The best order of 6 unequal ions on a ring

6 classical particles move on a circle of radius 1: 3 of kind A (charge q = 2), 1 of kind B (charge q = 3), 1 of kind C (charge q = 4) and 1 of kind D (charge q = 6). A pair at chord distance r adds qq′/r. Find the order in the ground state, and enclose its energy E₀.

Bounds, including the cost of other orders, are rounded outwards (lower ones down, upper ones up), and the closest rival's energy down and its slack up. Percentages come from the printed bounds.

Clusters first. Each pair is best off diametrically opposite, which gives AA 3 × 2, AB 3 × 3, AC 3 × 4, AD 3 × 6, BC 1 × 6, BD 1 × 9, CD 1 × 12. So E₀ ≥ 72. The sum of a triple's three such pair energies has the minimum (certified as below) AAA 6.928 (×1), AAB 9.206 (×3), AAC 11.437 (×3), AAD 15.816 (×3), ABC 14.893 (×3), ABD 20.409 (×3), ACD 24.912 (×3), BCD 30.938 (×1). Each pair lies in 4 triples, and dividing the total by 4 gives E₀ ≥ 81.97. The 15 clusters of 4, divided by 6, give 89.84. The 6 clusters of 5, divided by 4, give 96.46.

In a fixed cyclic order a pair's angle θ stays between 0 and 2π, and with r = 2 sin(θ/2) its energy has a second derivative of at least (1/8)qq′. Under shifts δ with Σqδ = 0, the pairs' Taylor terms ½ × (1/8)qq′(δ − δ′)² add up to (19/16)Σqδ², as Σq = 19. So trial angles with net torques G (per radian) bound their whole order by E ≥ E_trial − Σ (4/19)G²/q. Take ABACAD at 0, 52.6, 104.6, 162.5, 221.6, 291.1 degrees. For each later particle, a row gives the distance, the pair energy and the torque on that particle, each calculated from the angles.
A₁ | 0.886, 6.770921, 6.85 | 1.582, 2.527731, 0.977 | 1.977, 4.047102, 0.311 | 1.87, 2.139436, −0.406 | 1.131, 10.606575, −7.731
B₂ | 0.877, 6.843516, 7.016 | 1.637, 7.329129, 2.571 | 1.991, 3.013875, 0.145 | 1.745, 10.315233, −2.888
A₃ | 0.968, 8.263674, 7.469 | 1.705, 2.345655, 0.719 | 1.997, 6.009666, −0.171
C₄ | 0.986, 8.110581, 7.153 | 1.802, 13.317397, 3.205
A₅ | 1.14, 10.526376, 7.587
particle | G | slack
A₁ | −0.001 | 1.1×10⁻⁷
B₂ | 0.006 | 2.5×10⁻⁶
A₃ | −0.024 | 6.1×10⁻⁵
C₄ | −0.007 | 2.6×10⁻⁶
A₅ | 0.024 | 6.1×10⁻⁵
D₆ | 0.002 | 1.4×10⁻⁷
The rows' pair energies sum to 26.091765 + 27.501753 + 16.618995 + 21.427978 + 10.526376. The minimum for ABACAD is therefore in [102.16673, 102.16687].

trial for ABACAD | lower | upper | gap/E₀
equal spacing | 98.3 | 103.2 | 4.8%
equilibrium rounded to 5° | 101.85 | 102.25 | 0.39%
equilibrium rounded to 1° | 102.130 | 102.173 | 0.042%
equilibrium rounded to 0.1° | 102.16673 | 102.16687 | 0.00014%
Measured from the final upper bound, the cluster bounds leave 30%, 20%, 12% and 5.6%.

The closest rival, AACBAD, taken at 0, 45.7, 103.6, 169.4, 222.5, 291.5, has the torques −0.008, 0.015, −0.021, 0.027, −0.009, −0.004, so it can't go below its energy less its slack, 102.1826 − 0.0002 = 102.1824. Certifying all 10 orders (up to rotation and reflection) at their equilibria, in interval arithmetic, took 0.01 s.
rank | order | spacings, each to the nearest degree | E, at least
1 | ABACAD | 53, 52, 58, 59, 69, 69 | 102.16684
2 | AACBAD | 46, 58, 66, 53, 69, 68 | 102.1825
3 | AABCAD | 45, 52, 66, 59, 69, 68 | 102.2071
4 | AACABD | 46, 58, 58, 53, 77, 69 | 102.2316
5 | AABDAC | 45, 52, 77, 70, 59, 57 | 102.268
6 | AAACBD | 45, 45, 57, 67, 78, 68 | 102.321
7 | AABACD | 45, 51, 52, 58, 85, 68 | 102.359
8 | AABADC | 45, 51, 52, 69, 85, 58 | 102.372
9 | AAABCD | 45, 44, 51, 66, 85, 68 | 102.432
10 | AAABDC | 44, 44, 52, 77, 85, 58 | 102.489
The first equilibrium's energy is at most 102.16685. So 102.16684 ≤ E₀ ≤ 102.16685, and the ground state is ABACAD. Any inequivalent order costs at least 0.015 more, about 0.015% of E₀.